Raising a lower bound with many small moment matrices: 8 electrons in 6 orbitals of methyl hypochlorite with its O–Cl bond stretched to 2.75 Å

Methyl hypochlorite (CH₃ClO, SMILES COCl), with its O–Cl bond stretched from 1.71 to 2.75 Å. Its heavy atoms lie in the xy plane. Bond lengths in Å: C–O 1.40. We keep 8 electrons in 6 localized RHF/6-31G* orbitals, and freeze the other 26. Filled in the mean field: 1 = σ(C–O), 2 = σ(O–Cl), 3 = pz(O), 4 = p(Cl). Empty: 5 = σ*(O–Cl), 6 = σ*(C–O).

Let a_p and b_p remove an up and a down electron from orbital p, and E_pq = a_p†a_q + b_p†b_q. Then H = Σ h_pq E_pq + ½ Σ (pq|rs) (E_pq E_rs − δ_qr E_ps) is defined by these rounded integrals, with h_pq = h_qp and (pq|rs) = (qp|rs) = (rs|pq). Any others are set to zero. That can drop small repulsion integrals. With that and the rounding, this H is only a model of the active space. Energies are in millihartree.
h11 = −4244, h22 = −2931, h33 = −3799, h44 = −2375, h55 = −3273, h66 = −2728, h12 = −29, h14 = 7, h15 = −21, h16 = 580, h24 = −3, h25 = −597, h26 = 5, h45 = 4, h46 = −4, h56 = 12
(11|11) = 860, (11|22) = 351, (11|33) = 672, (11|44) = 174, (11|55) = 497, (11|66) = 690, (22|22) = 402, (22|33) = 375, (22|44) = 358, (22|55) = 406, (22|66) = 302, (33|33) = 801, (33|44) = 183, (33|55) = 535, (33|66) = 545, (44|44) = 526, (44|55) = 292, (44|66) = 163, (55|55) = 497, (55|66) = 419, (66|66) = 648
(12|12) = 19, (13|13) = 63, (15|15) = 32, (16|16) = 173, (23|23) = 13, (24|24) = 18, (25|25) = 185, (26|26) = 8, (35|35) = 25, (36|36) = 25, (45|45) = 11, (56|56) = 19
(11|12) = −5, (11|14) = −5, (11|15) = −2, (11|16) = −114, (11|24) = 2, (11|25) = 211, (11|26) = −8, (11|56) = 8, (22|12) = 9, (22|15) = 8, (22|16) = −64, (22|26) = 2, (33|14) = −3, (33|16) = −177, (33|25) = 231, (33|56) = 10, (44|12) = 7, (44|15) = 5, (44|16) = −12, (44|25) = −129, (44|26) = 3, (44|46) = 2, (44|56) = −2, (55|12) = 5, (55|15) = 3, (55|16) = −116, (55|25) = 115, (55|56) = 5, (66|12) = −7, (66|14) = −4, (66|15) = −3, (66|16) = −19, (66|24) = 2, (66|25) = 164, (66|26) = −9, (66|56) = 7
(12|15) = 24, (12|16) = −5, (12|26) = −9, (12|56) = −16, (13|36) = −32, (14|25) = −2, (15|26) = −13, (15|56) = −22, (16|24) = 2, (16|25) = −71, (16|26) = −4, (16|56) = −3, (23|35) = 18, (24|45) = −14, (25|26) = −2, (25|56) = 4, (26|56) = 11

E₀ is the lowest energy of this finite-basis H for 8 electrons with total spin 0. ⟨H⟩ is linear in the moments γ_pq = ⟨E_pq⟩ and Γ(pq|rs) = ⟨E_pq E_rs⟩ − δ_qr γ_ps, the spin-free one- and two-electron reduced density matrices (RDMs). As H is real, we can take the state to be real, with γ_pq = γ_qp and Γ(pq|rs) = Γ(rs|pq) = Γ(qp|sr). Minimizing ⟨H⟩ over all values of the moments that meet a chosen set of necessary conditions is a semidefinite program, and gives a lower bound (the variational 2-RDM method, or bootstrap).

Our operators are the excitations E_pq, the triplet excitations M_pq = √6 b_p†a_q, the singlet pairs S_pq = b_q a_p + b_p a_q, the triplet pairs T_pq = √6 a_q a_p, the hole pairs S† and T†, and c_p = √2 a_p and c†. The square roots only clear fractions. Averaging a state over all directions of its spin leaves γ and Γ unchanged, so we always do so, for trial states too. Then γ and Γ determine the averages of our operators' products, through ⟨a_p†a_q⟩ = γ_pq/2, ⟨a_p†b_r†b_s a_q⟩ = [2Γ(pq|rs) + Γ(ps|rq)]/6 and ⟨a_p†a_r†a_s a_q⟩ = [Γ(pq|rs) − Γ(ps|rq)]/6, and the same with a and b exchanged.

The N-representability conditions that we impose are:
- Sum rules, two for the number of electrons and one for the total spin: Σ γ_pp = 8, Σ_r Γ(pq|rr) = 7γ_pq and Σ_r Γ(pr|rq) = −2γ_pq.
- The square O†O has ⟨O†O⟩ ≥ 0 for every real combination O of the operators in a chosen basis, so that their moment matrix ⟨A†B⟩ is positive semidefinite. It has a block for each type of operator, and the constant 1 counts as type E. Complete blocks give the P (S, T), Q (S†, T†) and G (E, M) conditions.

For a cubic operator O, the three-body terms cancel in the anticommutator {O†, O} = O†O + OO†, which we take as its square. So ⟨{O†, O}⟩ ≥ 0 is one more condition on the same moments (Erdahl). Cubic operators in the basis get blocks of their own, with entries ⟨{A†, B}⟩. The blocks Ec and Ma hold the products E_pq c_r (spin 1/2) and M_pq a_r (spin 3/2), and if complete they give the T2 condition. Sc and Ta hold S_pq c_r (spin 1/2) and T_pq a_r (spin 3/2), and give T1. Not all are independent, as S_pq c_r + S_qr c_p + S_rp c_q = 0.

This H is small enough to diagonalize, so we do that first. To make a trial state, we take the main kets of the exact lowest state, and optimize and round their amplitudes. This trial state, which we don't normalize, gives an upper bound. In its kets, pq creates the singlet pair a_p†b_q† + a_q†b_p†, and pp creates a_p†b_p†.
ψ = 500|11 22 33 44⟩ − 252|11 33 44 55⟩ + 74|11 25 33 44⟩ − 40|22 33 44 66⟩ − 28|11 22 33 45⟩ + 22|33 44 55 66⟩ − 15|11 22 44 55⟩ + 15|11 33 44 56⟩ − 13|11 24 33 55⟩ − 13|12 33 44 56⟩ + 12|16 22 33 44⟩ − 12|16 33 44 55⟩ − 8|11 26 33 44⟩ − 7|11 22 44 66⟩ − 7|25 33 44 66⟩ + 6|16 25 33 44⟩ − 4|11 22 33 55⟩ + 4|11 44 55 66⟩ − 4|15 22 33 44⟩ − 4|22 33 44 55⟩ + 3|11 22 33 46⟩ − 2|11 25 44 66⟩ − 2|11 33 44 66⟩ + 2|22 33 45 66⟩ + |11 24 33 56⟩ − |12 33 44 66⟩ − |16 22 33 45⟩ + |16 22 44 55⟩ + |24 33 55 66⟩
Its energy is U ≈ −15999.624, and its correlation energy, counted from its first ket, is 117. The orbitals hold 1.98, 1.57, 2.00, 1.99, 0.43 and 0.02 electrons, each rounded separately. By the gap we mean U minus the lower bound, and by a gain or loss a rise or fall of the lower bound. We also use E₀ to judge our progress and decide when to stop.

We start with every linear and quadratic operator in the basis. The bound is then −16002.64.

Small matrices are cheaper than large ones, so instead of enlarging that basis we now choose small sets of operators of one type, and require each set's own moment matrix to be positive semidefinite. Sets may overlap. A step can start a new set, extend one, or merge two, and its cost is the number of new entries below the diagonal. At each step we look for moves that would rule out the current minimizer, and shortlist them by cheap estimates that use ψ. We try each candidate by solving again, and keep the one that gains most for its cost. Those that we show or work through are picked afterwards: the best of each sort of move, and a random sample of the others. Choices are made before rounding, and ties or very near ties are broken arbitrarily. Gains, losses and computed bounds follow from the rounded gaps, so a very small gain or loss shows as zero. Moments, matrix entries, weights and other diagnostics are each rounded from unrounded values, so they can disagree in the last digits, or show as zero when small. Numbers are computed in floating point unless they are called proved. Proved bounds are rounded outwards, and the windows between them come from the printed numbers, as do percentages. By the minimizer we mean the optimal moments, taken near their analytic centre if they aren't unique.

Steps 1 to 4, showing only what we keep:
step | gap | choice | cost | gain
1 | 3.02 | start {M11a6, M21a5} | 1 | 0.20
2 | 2.822 | start {S11c5, S11c6, S33c6} | 3 | 0.499
3 | 2.323 | add M51a2 to {M11a6, M21a5} | 2 | 0.177
4 | 2.146 | add M15a6 to {M11a6, M21a5, M51a2} | 3 | 0.117

Step 5. The gap is 2.029. We try 19 candidates, and show 5.
candidate | a violated O | ⟨{O†, O}⟩ | in ψ | cost | gain
add S66c1 to {S11c5, S11c6, S33c6} | S11c6 − 0.6 S66c1 − 0.3 S33c6 + 0.06 S11c5 | −0.0030 | 0.0035 | 3 | 0.102
start {E11c5, E15c1, E21c6, E51c6} | E51c6 + 0.5 E15c1 + 0.5 E21c6 + 0.26 E11c5 | −0.0053 | 0.0078 | 6 | 0.023
start {E21c6, E51c6, E56c6} | E51c6 + 0.7 E21c6 − 0.1 E56c6 | −0.0029 | 0.0086 | 3 | 0.012
start {M51a5, M51a6} | M51a6 + 0.1 M51a5 | −0.0022 | 0.0015 | 1 | 0.005
start {M51a6, M65a6} | M51a6 + 0.7 M65a6 | −0.0091 | 0.0082 | 1 | 0.012
We add S66c1 to {S11c5, S11c6, S33c6}.

The dual solution is a certificate: it writes ⟨H⟩ as the bound plus nonnegative terms, such as weighted squares. A term's slack is its value in ψ, so the slacks add up to the gap and show where the bound, or ψ, falls short. In a tight certificate, an operator's square can therefore have a large weight only if the operator nearly annihilates ψ. A certificate's split into squares isn't unique, so squares that we quote in different places can come from different splits.

Step 6. The gap is 1.927. We try 18 candidates, and show 5.
Terms with most slack, taking at most one from each block: the square of E44 − 0.72 E25 + 0.59 E22 − 2.62 + … with weight 142 has 0.37; the square of M11a6 + 0.2 M21a5 − 0.07 M51a2 + … with weight 140 has 0.23.
The minimizer has Γ(55|66) = 0.024 (0.013 in ψ). For A = M51a6 and B = M51a5,
⟨{A†, A}⟩ = 3γ55 − 2Γ(11|55) + Γ(11|66) − Γ(15|51) − Γ(16|61) − 2Γ(55|66) − Γ(56|65) = −0.0003
⟨{A†, B}⟩ = Γ(11|56) − Γ(15|61) − 3Γ(55|56) = −0.021, ⟨{B†, B}⟩ = 3γ55 − Γ(11|55) − 2Γ(15|51) − 3Γ(55|55) = 0.14
So O = A + 0.1B has ⟨{O†, O}⟩ = −0.0031, against 0.0015 in ψ.
candidate | a violated O | ⟨{O†, O}⟩ | in ψ | cost | gain
add S11c2 to {S11c5, S11c6, S33c6, S66c1} | S11c6 − 0.2 S33c6 + 0.07 S11c5 + 0.01 S11c2 | −0.00058 | 0.0017 | 4 | 0.041
add S66c5 to {S11c5, S11c6, S33c6, S66c1} | S11c6 − 0.4 S66c1 − 0.2 S33c6 + 0.07 S11c5 + 0.01 S66c5 | −0.0011 | 0.0013 | 4 | 0.072
start {M21a2, M51a6} | M51a6 − 0.1 M21a2 | −0.0024 | 0.0016 | 1 | 0.006
start {M51a5, M51a6} | M51a6 + 0.1 M51a5 | −0.0031 | 0.0015 | 1 | 0.009
start {M51a6, M65a6} | M51a6 + 0.7 M65a6 | −0.012 | 0.0082 | 1 | 0.020
We start {M51a6, M65a6}.

Step 7. The gap is 1.907. We try 23 candidates, and show 5.
The minimizer has Γ(55|66) = 0.022 (0.013 in ψ) and Γ(15|65) = 0.0020 (−0.0004 in ψ; coefficient −44 in ⟨H⟩, counting every term with this moment). For A = M51a6, B = M65a6, C = M21a5 and D = M15a6,
⟨{A†, A}⟩ = 3γ55 − 2Γ(11|55) + Γ(11|66) − Γ(15|51) − Γ(16|61) − 2Γ(55|66) − Γ(56|65) = 0.0036
⟨{A†, B}⟩ = −3Γ(15|65) = −0.0061, ⟨{B†, B}⟩ = 3γ66 − Γ(55|66) − 2Γ(56|65) − 3Γ(66|66) = 0.010
⟨{A†, C}⟩ = −3Γ(25|65) = −0.057, ⟨{B†, C}⟩ = Γ(12|66) + 2Γ(16|62) = −0.001, ⟨{C†, C}⟩ = 3γ22 − 2Γ(11|22) + Γ(11|55) − Γ(12|21) − Γ(15|51) − 2Γ(22|55) − Γ(25|52) = 1.17
⟨{A†, D}⟩ = −3Γ(15|15) = 0.049, ⟨{B†, D}⟩ = 3γ16 − Γ(15|56) − 2Γ(16|55) − 3Γ(16|66) = 0.11, ⟨{C†, D}⟩ = 3Γ(12|16) = 0.00, ⟨{D†, D}⟩ = 3γ11 − 2Γ(11|55) − 2Γ(11|66) − Γ(15|51) − Γ(16|61) + Γ(55|66) − Γ(56|65) = 4.66
So O = A + 0.6B + 0.05C − 0.03D has ⟨{O†, O}⟩ = −0.0057, against 0.0037 in ψ.
candidate | a violated O | ⟨{O†, O}⟩ | in ψ | cost | gain
merge {M11a6, M15a6, M21a5, M51a2} and {M51a6, M65a6} | M51a6 + 0.6 M65a6 + 0.05 M21a5 − 0.03 M15a6 | −0.0057 | 0.0037 | 8 | 0.030
add S11c2 to {S11c5, S11c6, S33c6, S66c1} | S11c6 − 0.2 S33c6 + 0.07 S11c5 + 0.01 S11c2 | −0.00077 | 0.0017 | 4 | 0.051
add S66c5 to {S11c5, S11c6, S33c6, S66c1} | S11c6 − 0.4 S66c1 − 0.2 S33c6 + 0.07 S11c5 + 0.02 S66c5 | −0.0012 | 0.0020 | 4 | 0.075
start {M11a2, M11a5, M62a6} | M11a2 − 0.4 M11a5 − 0.4 M62a6 | −0.0033 | 0.0014 | 3 | 0.011
start {M21a2, M21a6} | M21a6 − 0.2 M21a2 | −0.0013 | 0.0014 | 1 | 0.002
We add S66c5 to {S11c5, S11c6, S33c6, S66c1}.

Step 8. The gap is 1.832. We try 19 candidates, and show 6.
candidate | a violated O | ⟨{O†, O}⟩ | in ψ | cost | gain
merge {M11a6, M15a6, M21a5, M51a2} and {M51a6, M65a6} | M51a6 + 0.6 M65a6 + 0.05 M21a5 − 0.02 M15a6 | −0.0053 | 0.0036 | 8 | 0.029
add M21a4 to {M11a6, M15a6, M21a5, M51a2} | M11a6 + 0.23 M21a5 − 0.08 M51a2 + 0.02 M21a4 − 0.01 M15a6 | −0.00045 | 0.0020 | 4 | 0.030
add M61a2 to {M11a6, M15a6, M21a5, M51a2} | M11a6 + 0.26 M21a5 − 0.1 M51a2 − 0.01 M15a6 + 0.01 M61a2 | −0.00057 | 0.0011 | 4 | 0.057
add M55a6 to {M51a6, M65a6} | M51a6 + 0.8 M65a6 + 0.15 M55a6 | −0.0021 | 0.0093 | 2 | 0.006
add M61a6 to {M51a6, M65a6} | M51a6 + 0.9 M65a6 − 0.5 M61a6 | −0.0034 | 0.0083 | 2 | 0.007
start {M11a6, M21a6} | M21a6 − 0.7 M11a6 | −0.0030 | 0.0034 | 1 | 0.006
We add M61a2 to {M11a6, M15a6, M21a5, M51a2}.

Step 9. The gap is 1.775. We try 18 candidates, and show 8.
Slack in each block or other part of the certificate, leaving out any that rounds to zero: E 0.75, M 0.13, S 0.02, S† 0.44, T† 0.09, Ma 0.22, Sc 0.13.
The minimizer has Γ(55|66) = 0.021 (0.013 in ψ) and Γ(15|65) = 0.0020 (−0.0004 in ψ; coefficient −44 in ⟨H⟩). For A = M51a6, B = M65a6 and C = M61a6,
⟨{A†, A}⟩ = 3γ55 − 2Γ(11|55) + Γ(11|66) − Γ(15|51) − Γ(16|61) − 2Γ(55|66) − Γ(56|65) = 0.0038
⟨{A†, B}⟩ = −3Γ(15|65) = −0.0061, ⟨{B†, B}⟩ = 3γ66 − Γ(55|66) − 2Γ(56|65) − 3Γ(66|66) = 0.0099
⟨{A†, C}⟩ = 3γ56 − 2Γ(11|56) − Γ(15|61) − 3Γ(56|66) = 0.0000, ⟨{B†, C}⟩ = −Γ(15|66) − 2Γ(16|65) = 0.0083, ⟨{C†, C}⟩ = 3γ66 − Γ(11|66) − 2Γ(16|61) − 3Γ(66|66) = 0.012
So O = A + 0.9B − 0.6C has ⟨{O†, O}⟩ = −0.0038, against 0.0084 in ψ.
candidate | a violated O | ⟨{O†, O}⟩ | in ψ | cost | gain
merge {M51a6, M65a6} and {M11a6, M15a6, M21a5, M51a2, M61a2} | M11a6 + 0.8 M51a6 + 0.27 M21a5 − 0.08 M51a2 − 0.02 M15a6 + 0.01 M61a2 | −0.0016 | 0.0029 | 10 | 0.035
add M21a2 to {M51a6, M65a6} | M51a6 + 0.5 M65a6 − 0.2 M21a2 | −0.0022 | 0.0058 | 2 | 0.010
add M51a5 to {M51a6, M65a6} | M51a6 + 0.6 M65a6 + 0.2 M51a5 | −0.0058 | 0.0058 | 2 | 0.024
add M61a6 to {M51a6, M65a6} | M51a6 + 0.9 M65a6 − 0.6 M61a6 | −0.0038 | 0.0084 | 2 | 0.008
add S33c5 to {S11c5, S11c6, S33c6, S66c1, S66c5} | S11c6 − 0.3 S66c1 − 0.23 S33c6 + 0.07 S11c5 − 0.02 S33c5 + 0.01 S66c5 | −0.00030 | 0.0014 | 5 | 0.032
start {E21c6, E51c5, E51c6} | E51c6 + 0.5 E21c6 + 0.1 E51c5 | −0.0042 | 0.0032 | 3 | 0.029
start {M21a5, M21a6} | M21a6 + 0.06 M21a5 | −0.0021 | 0.0012 | 1 | 0.005
start {S12c6, S15c6} | S15c6 + 0.5 S12c6 | −0.0014 | 0.0018 | 1 | 0.002
We add M51a5 to {M51a6, M65a6}.

Step 10. The gap is 1.751. We try 18 candidates, and show 8.
The minimizer has Γ(11|25) = 0.207 (0.216 in ψ; coefficient 422 in ⟨H⟩). For A = M11a2, B = M62a6, C = M11a5 and D = M55a6,
⟨{A†, A}⟩ = 3γ11 − 3Γ(11|11) − Γ(11|22) − 2Γ(12|21) = 0.0060
⟨{A†, B}⟩ = Γ(11|66) + 2Γ(16|61) = 0.0108, ⟨{B†, B}⟩ = 3γ66 − Γ(22|66) − 2Γ(26|62) − 3Γ(66|66) = 0.023
⟨{A†, C}⟩ = −Γ(11|25) − 2Γ(12|51) = 0.0098, ⟨{B†, C}⟩ = 0, ⟨{C†, C}⟩ = 3γ11 − 3Γ(11|11) − Γ(11|55) − 2Γ(15|51) = 0.023
⟨{A†, D}⟩ = 0, ⟨{B†, D}⟩ = −2Γ(25|56) − Γ(26|55) = −0.019, ⟨{C†, D}⟩ = Γ(11|56) + 2Γ(15|61) = 0.000, ⟨{D†, D}⟩ = 3γ55 − 3Γ(55|55) − Γ(55|66) − 2Γ(56|65) = 0.12
So O = A − 0.5B − 0.4C − 0.1D has ⟨{O†, O}⟩ = −0.0039, against 0.00070 in ψ.
candidate | a violated O | ⟨{O†, O}⟩ | in ψ | cost | gain
merge {M11a6, M15a6, M21a5, M51a2, M61a2} and {M51a5, M51a6, M65a6} | M51a6 + 0.6 M65a6 + 0.2 M51a5 − 0.03 M15a6 | −0.0027 | 0.0034 | 15 | 0.029
add S11c2 to {S11c5, S11c6, S33c6, S66c1, S66c5} | S11c6 − 0.2 S33c6 − 0.2 S66c1 + 0.06 S11c5 + 0.01 S11c2 | −0.00063 | 0.0014 | 5 | 0.047
add S33c5 to {S11c5, S11c6, S33c6, S66c1, S66c5} | S11c6 − 0.31 S66c1 − 0.23 S33c6 + 0.07 S11c5 − 0.02 S33c5 + 0.01 S66c5 | −0.00030 | 0.0014 | 5 | 0.032
start {M11a2, M11a5, M55a6, M62a6} | M11a2 − 0.5 M62a6 − 0.4 M11a5 − 0.1 M55a6 | −0.0039 | 0.00070 | 6 | 0.014
start {M11a2, M11a5, M62a6} | M11a2 − 0.4 M11a5 − 0.4 M62a6 | −0.0032 | 0.0014 | 3 | 0.009
start {M21a2, M21a6, M61a6} | M21a6 − 0.2 M21a2 + 0.2 M61a6 | −0.0032 | 0.0012 | 3 | 0.008
start {M21a5, M21a6} | M21a6 + 0.06 M21a5 | −0.0026 | 0.0012 | 1 | 0.009
start {S12c6, S15c6} | S15c6 + 0.5 S12c6 | −0.0015 | 0.0018 | 1 | 0.002
We add S11c2 to {S11c5, S11c6, S33c6, S66c1, S66c5}.

Step 11. The gap is 1.704. We try 18 candidates, and show 6.
The minimizer has Γ(55|66) = 0.021 (0.013 in ψ) and Γ(15|65) = 0.0013 (−0.0004 in ψ; coefficient −44 in ⟨H⟩). For A = M51a6, B = M65a6, C = M51a5 and D = M15a6,
⟨{A†, A}⟩ = 3γ55 − 2Γ(11|55) + Γ(11|66) − Γ(15|51) − Γ(16|61) − 2Γ(55|66) − Γ(56|65) = 0.0041
⟨{A†, B}⟩ = −3Γ(15|65) = −0.0039, ⟨{B†, B}⟩ = 3γ66 − Γ(55|66) − 2Γ(56|65) − 3Γ(66|66) = 0.0097
⟨{A†, C}⟩ = Γ(11|56) − Γ(15|61) − 3Γ(55|56) = −0.016, ⟨{B†, C}⟩ = Γ(15|66) + 2Γ(16|65) = −0.006, ⟨{C†, C}⟩ = 3γ55 − Γ(11|55) − 2Γ(15|51) − 3Γ(55|55) = 0.14
⟨{A†, D}⟩ = −3Γ(15|15) = 0.049, ⟨{B†, D}⟩ = 3γ16 − Γ(15|56) − 2Γ(16|55) − 3Γ(16|66) = 0.114, ⟨{C†, D}⟩ = 3Γ(15|16) = 0.00, ⟨{D†, D}⟩ = 3γ11 − 2Γ(11|55) − 2Γ(11|66) − Γ(15|51) − Γ(16|61) + Γ(55|66) − Γ(56|65) = 4.66
So O = A + 0.7B + 0.1C − 0.03D has ⟨{O†, O}⟩ = −0.0028, against 0.0030 in ψ.
candidate | a violated O | ⟨{O†, O}⟩ | in ψ | cost | gain
merge {M11a6, M15a6, M21a5, M51a2, M61a2} and {M51a5, M51a6, M65a6} | M51a6 + 0.7 M65a6 + 0.1 M51a5 − 0.03 M15a6 | −0.0028 | 0.0030 | 15 | 0.028
add M21a4 to {M11a6, M15a6, M21a5, M51a2, M61a2} | M11a6 + 0.25 M21a5 − 0.09 M51a2 + 0.02 M21a4 − 0.01 M15a6 + 0.01 M61a2 | −0.00058 | 0.0016 | 5 | 0.037
add M15a6 to {M51a5, M51a6, M65a6} | M51a6 + 0.7 M65a6 + 0.1 M51a5 − 0.03 M15a6 | −0.0028 | 0.0030 | 3 | 0.013
add S11c4 to {S11c2, S11c5, S11c6, S33c6, S66c1, S66c5} | S11c6 − 0.3 S66c1 − 0.2 S33c6 + 0.06 S11c5 − 0.01 S11c4 + 0.01 S66c5 | −0.00035 | 0.0018 | 6 | 0.026
start {E21c6, E51c5, E51c6} | E51c6 + 0.5 E21c6 + 0.1 E51c5 | −0.0036 | 0.0032 | 3 | 0.026
start {M11a2, M11a5, M62a6} | M11a2 − 0.4 M11a5 − 0.4 M62a6 | −0.0029 | 0.0014 | 3 | 0.008
We start {E21c6, E51c5, E51c6}.

Step 12. The gap is 1.678. We try 19 candidates, and show 7.
For A = M21a6, B = M65a6 and C = M51a5,
⟨{A†, A}⟩ = 3γ22 − 2Γ(11|22) + Γ(11|66) − Γ(12|21) − Γ(16|61) − 2Γ(22|66) − Γ(26|62) = 0.0021
⟨{A†, B}⟩ = −Γ(12|65) − 2Γ(15|62) = −0.0021, ⟨{B†, B}⟩ = 3γ66 − Γ(55|66) − 2Γ(56|65) − 3Γ(66|66) = 0.011
⟨{A†, C}⟩ = −2Γ(25|56) − Γ(26|55) = −0.0209, ⟨{B†, C}⟩ = Γ(15|66) + 2Γ(16|65) = −0.006, ⟨{C†, C}⟩ = 3γ55 − Γ(11|55) − 2Γ(15|51) − 3Γ(55|55) = 0.136
So O = A + 0.3B + 0.2C has ⟨{O†, O}⟩ = −0.0018, against 0.0019 in ψ.
candidate | a violated O | ⟨{O†, O}⟩ | in ψ | cost | gain
merge {M11a6, M15a6, M21a5, M51a2, M61a2} and {M51a5, M51a6, M65a6} | M51a6 + 0.6 M65a6 + 0.1 M51a5 − 0.02 M15a6 | −0.0022 | 0.0025 | 15 | 0.023
add E21c5 to {E21c6, E51c5, E51c6} | E51c6 + 0.5 E21c6 + 0.07 E51c5 + 0.04 E21c5 | −0.00094 | 0.0019 | 3 | 0.012
add M21a4 to {M11a6, M15a6, M21a5, M51a2, M61a2} | M11a6 + 0.26 M21a5 − 0.1 M51a2 + 0.02 M21a4 − 0.01 M15a6 + 0.01 M61a2 | −0.00055 | 0.0012 | 5 | 0.035
add M21a6 to {M51a5, M51a6, M65a6} | M21a6 + 0.3 M65a6 + 0.2 M51a5 | −0.0018 | 0.0019 | 3 | 0.006
add S11c4 to {S11c2, S11c5, S11c6, S33c6, S66c1, S66c5} | S11c6 − 0.3 S66c1 − 0.2 S33c6 + 0.06 S11c5 − 0.01 S11c4 + 0.01 S66c5 | −0.00032 | 0.0018 | 6 | 0.026
start {M21a5, M21a6} | M21a6 + 0.06 M21a5 | −0.0018 | 0.0012 | 1 | 0.003
start {M21a6, M51a2} | M21a6 + 0.03 M51a2 | −0.0014 | 0.0011 | 1 | 0.002
We add M21a4 to {M11a6, M15a6, M21a5, M51a2, M61a2}.

Step 13. The gap is 1.643. We try 19 candidates, and show 6.
The minimizer has Γ(55|66) = 0.019 (0.013 in ψ) and Γ(15|65) = 0.0012 (−0.0004 in ψ; coefficient −44 in ⟨H⟩). For A = M51a6, B = M65a6, C = M51a5 and D = M15a6,
⟨{A†, A}⟩ = 3γ55 − 2Γ(11|55) + Γ(11|66) − Γ(15|51) − Γ(16|61) − 2Γ(55|66) − Γ(56|65) = 0.0034
⟨{A†, B}⟩ = −3Γ(15|65) = −0.0035, ⟨{B†, B}⟩ = 3γ66 − Γ(55|66) − 2Γ(56|65) − 3Γ(66|66) = 0.0102
⟨{A†, C}⟩ = Γ(11|56) − Γ(15|61) − 3Γ(55|56) = −0.0146, ⟨{B†, C}⟩ = Γ(15|66) + 2Γ(16|65) = −0.006, ⟨{C†, C}⟩ = 3γ55 − Γ(11|55) − 2Γ(15|51) − 3Γ(55|55) = 0.13
⟨{A†, D}⟩ = −3Γ(15|15) = 0.051, ⟨{B†, D}⟩ = 3γ16 − Γ(15|56) − 2Γ(16|55) − 3Γ(16|66) = 0.113, ⟨{C†, D}⟩ = 3Γ(15|16) = 0.00, ⟨{D†, D}⟩ = 3γ11 − 2Γ(11|55) − 2Γ(11|66) − Γ(15|51) − Γ(16|61) + Γ(55|66) − Γ(56|65) = 4.65
So O = A + 0.6B + 0.1C − 0.03D has ⟨{O†, O}⟩ = −0.0024, against 0.0026 in ψ.
candidate | a violated O | ⟨{O†, O}⟩ | in ψ | cost | gain
merge {M51a5, M51a6, M65a6} and {M11a6, M15a6, M21a4, M21a5, M51a2, M61a2} | (no short one found with round coefficients and a sizeable violation) | – | – | 18 | 0.032
add E55c1 to {E21c6, E51c5, E51c6} | E51c6 + 0.5 E21c6 + 0.2 E51c5 + 0.07 E55c1 | −0.0011 | 0.0020 | 3 | 0.013
add M15a6 to {M51a5, M51a6, M65a6} | M51a6 + 0.6 M65a6 + 0.1 M51a5 − 0.03 M15a6 | −0.0024 | 0.0026 | 3 | 0.010
add M51a4 to {M11a6, M15a6, M21a4, M21a5, M51a2, M61a2} | M11a6 + 0.27 M21a5 − 0.1 M51a2 − 0.01 M15a6 + 0.01 M51a4 + 0.01 M61a2 | −0.00027 | 0.0011 | 6 | 0.034
start {M21a5, M21a6} | M21a6 + 0.06 M21a5 | −0.0022 | 0.0012 | 1 | 0.006
start {S22c6, S25c6, S55c1} | S25c6 − 0.3 S22c6 + 0.06 S55c1 | −0.0026 | 0.0040 | 3 | 0.005
We add M51a4 to {M11a6, M15a6, M21a4, M21a5, M51a2, M61a2}.

Step 14. The gap is 1.609. We try 18 candidates, and show 6.
The minimizer has Γ(22|66) = 0.030 (0.026 in ψ). For A = M21a6, B = M51a5 and C = M55a6,
⟨{A†, A}⟩ = 3γ22 − 2Γ(11|22) + Γ(11|66) − Γ(12|21) − Γ(16|61) − 2Γ(22|66) − Γ(26|62) = 0.0008
⟨{A†, B}⟩ = −2Γ(25|56) − Γ(26|55) = −0.020, ⟨{B†, B}⟩ = 3γ55 − Γ(11|55) − 2Γ(15|51) − 3Γ(55|55) = 0.13
⟨{A†, C}⟩ = −Γ(12|55) − 2Γ(15|52) = 0.009, ⟨{B†, C}⟩ = 2Γ(15|56) + Γ(16|55) = 0.03, ⟨{C†, C}⟩ = 3γ55 − 3Γ(55|55) − Γ(55|66) − 2Γ(56|65) = 0.11
So O = A + 0.2B − 0.1C has ⟨{O†, O}⟩ = −0.0039, against 0.0017 in ψ.
candidate | a violated O | ⟨{O†, O}⟩ | in ψ | cost | gain
add M15a6 to {M51a5, M51a6, M65a6} | M51a6 + 0.6 M65a6 + 0.1 M51a5 − 0.03 M15a6 | −0.0025 | 0.0026 | 3 | 0.010
add M21a6 to {M11a6, M15a6, M21a4, M21a5, M51a2, M51a4, M61a2} | M21a6 + 0.06 M21a5 | −0.0031 | 0.0012 | 7 | 0.014
add S33c5 to {S11c2, S11c5, S11c6, S33c6, S66c1, S66c5} | S11c6 − 0.35 S66c1 − 0.23 S33c6 + 0.065 S11c5 − 0.014 S33c5 + 0.01 S66c5 | −0.000055 | 0.0012 | 6 | 0.027
start {M21a5, M21a6} | M21a6 + 0.06 M21a5 | −0.0031 | 0.0012 | 1 | 0.012
start {M21a6, M51a5} | M21a6 + 0.2 M51a5 | −0.0020 | 0.0027 | 1 | 0.004
start {M21a6, M51a5, M55a6} | M21a6 + 0.2 M51a5 − 0.1 M55a6 | −0.0039 | 0.0017 | 3 | 0.011
We start {M21a5, M21a6}.

Step 15. The gap is 1.597. We try 20 candidates, and show 6.
The minimizer has Γ(55|66) = 0.019 (0.013 in ψ) and Γ(25|66) = 0.004 (0.001 in ψ; coefficient 328 in ⟨H⟩). For A = E51c6, B = E21c6, C = E51c5 and D = E55c1,
⟨{A†, A}⟩ = 2γ55 + Γ(11|66) + 2Γ(15|51) − Γ(55|66) = 0.00476
⟨{A†, B}⟩ = 2γ25 + 2Γ(12|51) − Γ(25|66) = −0.00659, ⟨{B†, B}⟩ = 2γ22 + Γ(11|66) + 2Γ(12|21) − Γ(22|66) = 0.0192
⟨{A†, C}⟩ = Γ(11|56) − Γ(55|56) = −0.0323, ⟨{B†, C}⟩ = −Γ(25|56) = −0.0062, ⟨{C†, C}⟩ = 2γ55 + Γ(11|55) + 2Γ(15|51) − Γ(55|55) = 0.475
⟨{A†, D}⟩ = Γ(15|61) − Γ(55|56) = 0.0502, ⟨{B†, D}⟩ = −Γ(26|55) = −0.006, ⟨{C†, D}⟩ = −γ55 − Γ(55|55) = −0.830, ⟨{D†, D}⟩ = 2γ55 + 2Γ(55|55) = 1.66
So O = A + 0.4B + 0.18C + 0.06D has ⟨{O†, O}⟩ = −0.00079, against 0.0016 in ψ.
candidate | a violated O | ⟨{O†, O}⟩ | in ψ | cost | gain
merge {M51a5, M51a6, M65a6} and {M11a6, M15a6, M21a4, M21a5, M51a2, M51a4, M61a2} | (no short one found with round coefficients and a sizeable violation) | – | – | 21 | 0.037
add E15c6 to {E21c6, E51c5, E51c6} | E51c6 + 0.4 E21c6 + 0.07 E51c5 + 0.01 E15c6 | −0.00042 | 0.0022 | 3 | 0.004
add E55c1 to {E21c6, E51c5, E51c6} | E51c6 + 0.4 E21c6 + 0.18 E51c5 + 0.06 E55c1 | −0.00079 | 0.0016 | 3 | 0.008
add M15a6 to {M51a5, M51a6, M65a6} | M51a6 + 0.5 M65a6 + 0.1 M51a5 − 0.03 M15a6 | −0.0025 | 0.0024 | 3 | 0.014
add M12a5 to {M21a5, M21a6} | M21a6 + 0.5 M12a5 + 0.07 M21a5 | −0.0012 | 0.0014 | 2 | 0.008
start {S22c6, S25c6, S55c1} | S25c6 − 0.3 S22c6 + 0.06 S55c1 | −0.0036 | 0.0040 | 3 | 0.008
We add M15a6 to {M51a5, M51a6, M65a6}.

Steps 16 to 28, showing only what we keep:
step | gap | choice | cost | gain
16 | 1.583 | add S11c4 to {S11c2, S11c5, S11c6, S33c6, S66c1, S66c5} | 6 | 0.028
17 | 1.555 | add M11a2 to {M21a5, M21a6} | 2 | 0.008
18 | 1.547 | start {S22c6, S25c6, S55c1} | 3 | 0.011
19 | 1.536 | add S33c5 to {S11c2, S11c4, S11c5, S11c6, S33c6, S66c1, S66c5} | 7 | 0.027
20 | 1.509 | add E21c5 to {E21c6, E51c5, E51c6} | 3 | 0.008
21 | 1.501 | add S66c2 to {S22c6, S25c6, S55c1} | 3 | 0.008
22 | 1.493 | add M65a6 to {M11a2, M21a5, M21a6} | 3 | 0.007
23 | 1.486 | add M11a6 to {M15a6, M51a5, M51a6, M65a6} | 4 | 0.007
24 | 1.479 | add M11a6 to {M11a2, M21a5, M21a6, M65a6} | 4 | 0.015
25 | 1.464 | add E22c6 to {E21c5, E21c6, E51c5, E51c6} | 4 | 0.007
26 | 1.457 | add M52a6 to {M11a6, M15a6, M21a4, M21a5, M51a2, M51a4, M61a2} | 7 | 0.011
27 | 1.446 | add M51a5 to {M11a6, M15a6, M21a4, M21a5, M51a2, M51a4, M52a6, M61a2} | 8 | 0.013
28 | 1.433 | add S22c1 to {S22c6, S25c6, S55c1, S66c2} | 4 | 0.007

We stop here to keep the program small. We end with 6 sets and 104 entries, for which the bound is −16001.050 and the gap is 1.426:
set | loss if removed
E21c5, E21c6, E22c6, E51c5, E51c6 | 0.032
M11a6, M15a6, M51a5, M51a6, M65a6 | 0.104
M11a2, M11a6, M21a5, M21a6, M65a6 | 0.065
M11a6, M15a6, M21a4, M21a5, M51a2, M51a4, M51a5, M52a6, M61a2 | 0.432
S11c2, S11c4, S11c5, S11c6, S33c5, S33c6, S66c1, S66c5 | 0.854
S22c1, S22c6, S25c6, S55c1, S66c2 | 0.028
Merging all the sets of each type would take 166 entries and leave a gap of 1.387.

Completing every cubic block would leave a gap of 0.083.

The sum-of-squares certificate for the conditions that we chose, rounded to rational numbers and verified in exact arithmetic, proves E₀ ≥ −16001.051. These are some of its main squares:
weight | operator | slack
545 | E16 + 0.25 E44 + 0.17 E22 − 0.73 + … | 0.20
140 | E44 − 0.73 E25 + 0.5 E22 − 2.57 + … | 0.39
103 | M16 − 0.26 M25 − 0.16 M66 + 0.16 M52 + … | 0.05
132 | M11a6 + 0.26 M21a5 − 0.11 M51a2 + 0.04 M51a5 + … | 0.10
92 | S11c6 − 0.31 S66c1 − 0.22 S33c6 + 0.06 S11c5 + … | 0.08
6.3 | S25c6 − 0.29 S22c6 + 0.18 S55c1 + 0.06 S22c1 + … | 0.01
Since M16 puts an electron into the nearly full σ(C–O), it nearly annihilates ψ, and its square averages to only 0.043 there.
To see why S11c6 and S11c5 go together, note that S11c6|11 33 44 56⟩ = S11c5|11 33 44 55⟩. These kets have amplitudes 15 and −252 in ψ, so they cancel in S11c6 + 0.06 S11c5. Its square averages to 0.0027 in ψ, against 0.0095 for S11c6 alone.
Note that (S25c6)†|11 25 33 44⟩ = −(S22c6)†|11 33 44 55⟩. These kets have amplitudes 74 and −252 in ψ, so they cancel in the adjoint of S25c6 − 0.29 S22c6. Its square averages to 0.0060 in ψ, against 0.14 for S25c6 alone.

With the trial state, we have proved −16001.051 ≤ E₀ ≤ −15999.623, a window of 1.428, or 1.2% of ψ's correlation energy. Our earlier diagonalization gave E₀ ≈ −15999.682, so the lower bound is off by 1.369 and the upper by 0.059.